A one-dimensional cluster A₃B with contact forces

The real line holds three bosons A of mass 1 and one particle B of mass 4. H = Σpᵢ²/2mᵢ + Σgᵢⱼδ(xᵢ − xⱼ) over six pairs (ħ = 1), where g(AA) = −2 and g(AB) = −3. Is A₃B stable, and where is the bottom E of its spectrum?

Decimal bounds, including those on the margin of stability, are rounded outwards (lower ones down, upper ones up). Percentages come from the printed bounds.

A pair of reduced mass μ has the cusp exp(−κ|x|), with κ = −μg: κ(AA) = 2 × 1/2 = 1 and κ(AB) = 3 × 4/5 = 12/5. So A₂ is bound at −½ × 1 × 2 = −1 and AB is bound at −½ × 12/5 × 3 = −18/5.

Hall–Post: the internal kinetic energy is the sum of the pairs' relative ones with weights (mᵢ + mⱼ)/7, and each weight divides that pair's energy. That gives E ≥ −3 × 1/(2/7) − 3 × (18/5)/(5/7) = −1281/50 = −25.6200.

Barta: E is at least the least Hψ/ψ of any positive ψ. The product ψ of the six cusps cancels every δ, and decays in each gap at the rate a = Σκ of the pairs spanning it. With vᵢ = −∂ᵢ ln ψ/mᵢ, the two orderings up to reflection have
ordering | a | v | Hψ/ψ = −Σ½mv² | probability
AAAB | 22/5, 34/5, 36/5 | −22/5, −12/5, −2/5, 9/5 | −242/25 − 72/25 − 2/25 − 162/25 = −478/25 | 11/29
AABA | 22/5, 34/5, 22/5 | −22/5, −12/5, 3/5, 22/5 | −242/25 − 72/25 − 18/25 − 242/25 = −574/25 | 18/29
The least value, in AABA, proves E ≥ −574/25 = −22.9600. The probabilities go as 1/Πa, and averaging gives E ≤ −3118/145 ≤ −21.5034.

The v need not be a gradient. Squaring ∂ᵢ + mᵢvᵢ proves E ≥ −max Σ½mv² whenever the separation speeds of two neighbours, before and after their exchange, add up to at least −2g: 4 for AA and 6 for AB. The optimum rounds to this, with v reversed and negated in mirror images.
ordering | v | Σ½mv²
AAAB | −4.59, −2.59, −0.59, 1.94 | 21.58935
AABA | −4.35, −2.35, 0.65, 4.12 | 21.5547
In AABA, for instance, AA has 2 × 2 = 4, AB has 3 + 3 = 6 with ABAA and BA has 3.47 + 2.53 = 6 with AAAB. Hence E ≥ −21.58935.

For an upper bound, let the rate in a gap depend freely on the two groups that it separates: a = 4.3 for A–A₂B, 7.5 for B–A₃ and 6.8 for A₂–AB.
ordering | probability | v | Σ½mv² | contacts Σga
AAAB | 0.3644 | −4.3, −2.5, −0.7, 1.875 | 19.65 | −8.6 − 13.6 − 22.5 = −44.7
AABA | 0.6356 | −4.3, −2.5, 0.625, 4.3 | 22.40 | −8.6 − 20.4 − 12.9 = −41.9
The unrounded entries give E ≤ −21.5262, and sums of 3, 8 and 24 such functions, with identical particles told apart and then symmetrized, give −21.5386, −21.5434 and −21.5448 (1.1 s).

Against E ≤ −21.5448, relative gaps are 19% for Hall–Post, 6.6% for Barta and 0.10% for the unrounded v, whose bound is −21.5667 (9 ms). Uncertified, the optimum's multipliers (and the trial state) give probability 0.653 (0.642) to AABA and 0.347 (0.358) to AAAB, while ⟨δ⟩ is 2.31 (2.29) for AA and 3.25 (3.26) for AB.

The same bound on the fragments gives thresholds of at least −10.4568 for A + A₂B, −23/5 for A₂ + AB and −4 for B + A₃. So A₃B is stable, by at least 11.0880, or about 51% of |E|.